Ten quantum particles joined as a tree with five leaves: bounds from springs

Ten distinguishable particles of mass 1 move in the two-dimensional continuum at zero total momentum. They are bonded along 1–2, 1–3, 2–5, 2–7, 2–9, 2–10, 3–4, 5–6, 7–8, and H = Σpᵢ²/2mᵢ + Σ_bonds v(r), with ħ = 1. Bound the ground-state energy E for v = −1/r and v = r^(3/2).

Bounds are rounded outwards (lower ones down, upper ones up), and the constants in their formulas in the safe direction. Percentages come from the printed numbers.

If the kinetic energy is at least Σap², with each p conjugate to its bond, then E is at least the sum of the lowest levels e(a) of ap² + v. The naive split divides each particle's 1/2m equally among its bonds. Any springs kr²/2 on the bonds give a split that wastes nothing: if their ground state has ⟨r²⟩ = D on a bond, then a = kD²/2 and p = Σₗ⟨rₗ·r⟩pₗ/⟨r²⟩ (optimized Hall–Post). In the tables D, a and e are rounded down in turn, and sums count each bond of a row. For k = 1 the normal modes' z = ω² solve (z − 1)(z² − 3z + 1)(z⁶ − 14z⁵ + 70z⁴ − 159z³ + 168z² − 74z + 10) = 0, and are 0.237, 0.382, 0.630, 1, 1.48, 2.32, 2.62, 3.19, 6.15, so Σω = ΣD ≈ 11.52.
bonds | naive a | D | a
1–2 | 1/4 + 1/10 = 7/20 | 1.192402 | 0.710911
1–3 | 1/4 + 1/4 = 1/2 | 1.284339 | 0.824763
2–5, 2–7 | 1/10 + 1/4 = 7/20 | 1.206607 | 0.727950
2–9, 2–10 | 1/10 + 1/2 = 3/5 | 1.284455 | 0.824912
3–4 | 1/4 + 1/2 = 3/4 | 1.356852 | 0.920523
5–6, 7–8 | 1/4 + 1/2 = 3/4 | 1.351820 | 0.913708

For v = −1/r, scaling gives e(a) = −1/a. The best springs obey k ∝ 1/D^(3/2), solved by iteration (0.09 s) and rounded.
bond | naive e | e at k = 1 | tuned k | D | a | e
1–2 | −2.8572 | −1.4067 | 1 | 1.2167 | 0.7401 | −1.3512
1–3 | −2.0000 | −1.2125 | 0.74 | 1.4874 | 0.8185 | −1.2218
2–5 (×2) | −2.8572 | −1.3738 | 0.94 | 1.2664 | 0.7537 | −1.3268
2–9 (×2) | −1.6667 | −1.2123 | 0.75 | 1.4721 | 0.8126 | −1.2307
3–4 | −1.3334 | −1.0864 | 0.55 | 1.8135 | 0.9044 | −1.1058
5–6 (×2) | −1.3334 | −1.0945 | 0.58 | 1.7496 | 0.8877 | −1.1266
Summing over bonds gives E ≥ −17.9052 (naive), −11.0668 (k = 1) and −11.0470 (tuned k). Parabolas α + 0.309 kr²/2 that touch v lie above it, so envelope theory gives Σα + Σω ≤ −8.2831 + 9.9336 × √0.309, and E ≤ −2.7612. A Gaussian with variances sD has ⟨H⟩ ≤ 2.4834/s − 9.2828/√s, so E ≤ −8.6746 at s = 0.286. Write it as exp(−ρ²/4s). Any function of this hyperradius ρ sees at most −0.55187∇² − 37.715/ρ in 18 dimensions, the operator that reproduces those terms, so E ≤ −8.9185. On a tree, a product of two-body ground states has no cross terms, so E ≤ 9 e(1) ≤ −9.0000.
Thus −11.0470 ≤ E ≤ −9.0000. Relative to the best upper bound, the three splits fall short by 99%, 23% and 23%, and the envelope misses by 69%. Tuning the springs closes under 1% of the gap left at k = 1.

For v = r^(3/2), scaling gives e(a) ≥ 1.88446 a^(3/7). The best springs obey k ∝ 1/D^(1/4), solved by iteration (0.09 s) and rounded.
bond | naive e | e at k = 1 | tuned k | D | a | e
1–2 | 1.201 | 1.628092 | 1 | 1.193978 | 0.712791 | 1.629936
1–3 | 1.400 | 1.735113 | 0.98 | 1.297093 | 0.824400 | 1.734786
2–5 (×2) | 1.201 | 1.644703 | 1 | 1.208228 | 0.729907 | 1.646596
2–9 (×2) | 1.513 | 1.735248 | 0.98 | 1.296703 | 0.823904 | 1.734339
3–4 | 1.665 | 1.818750 | 0.96 | 1.384044 | 0.919477 | 1.817864
5–6 (×2) | 1.665 | 1.812967 | 0.97 | 1.371433 | 0.912201 | 1.811685
Summing over bonds gives E ≥ 13.024 (naive), 15.567791 (k = 1) and 15.567826 (tuned k). Parabolas α + 1.51 kr²/2 that touch v lie above it, so envelope theory gives Σα + Σω ≤ 2.331 + 11.413 × √1.51, and E ≤ 16.356. A Gaussian with variances sD has ⟨H⟩ ≤ 2.85310/s + 16.8532 s^(3/4), so E ≤ 15.585 at s = 0.427. Functions of its hyperradius see at most −0.634023∇² + 1.94854 ρ^(3/2) in 18 dimensions, so E ≤ 15.582. On a tree, a product of two-body ground states has no cross terms, so E ≤ 9 e(1) ≤ 16.961, as e(1) ≤ 1.88447.
Thus 15.567826 ≤ E ≤ 15.582. Relative to the best upper bound, the three splits fall short by 16%, 0.091% and 0.091%, and the envelope misses by 5.0%. Tuning the springs closes under 1% of the gap left at k = 1.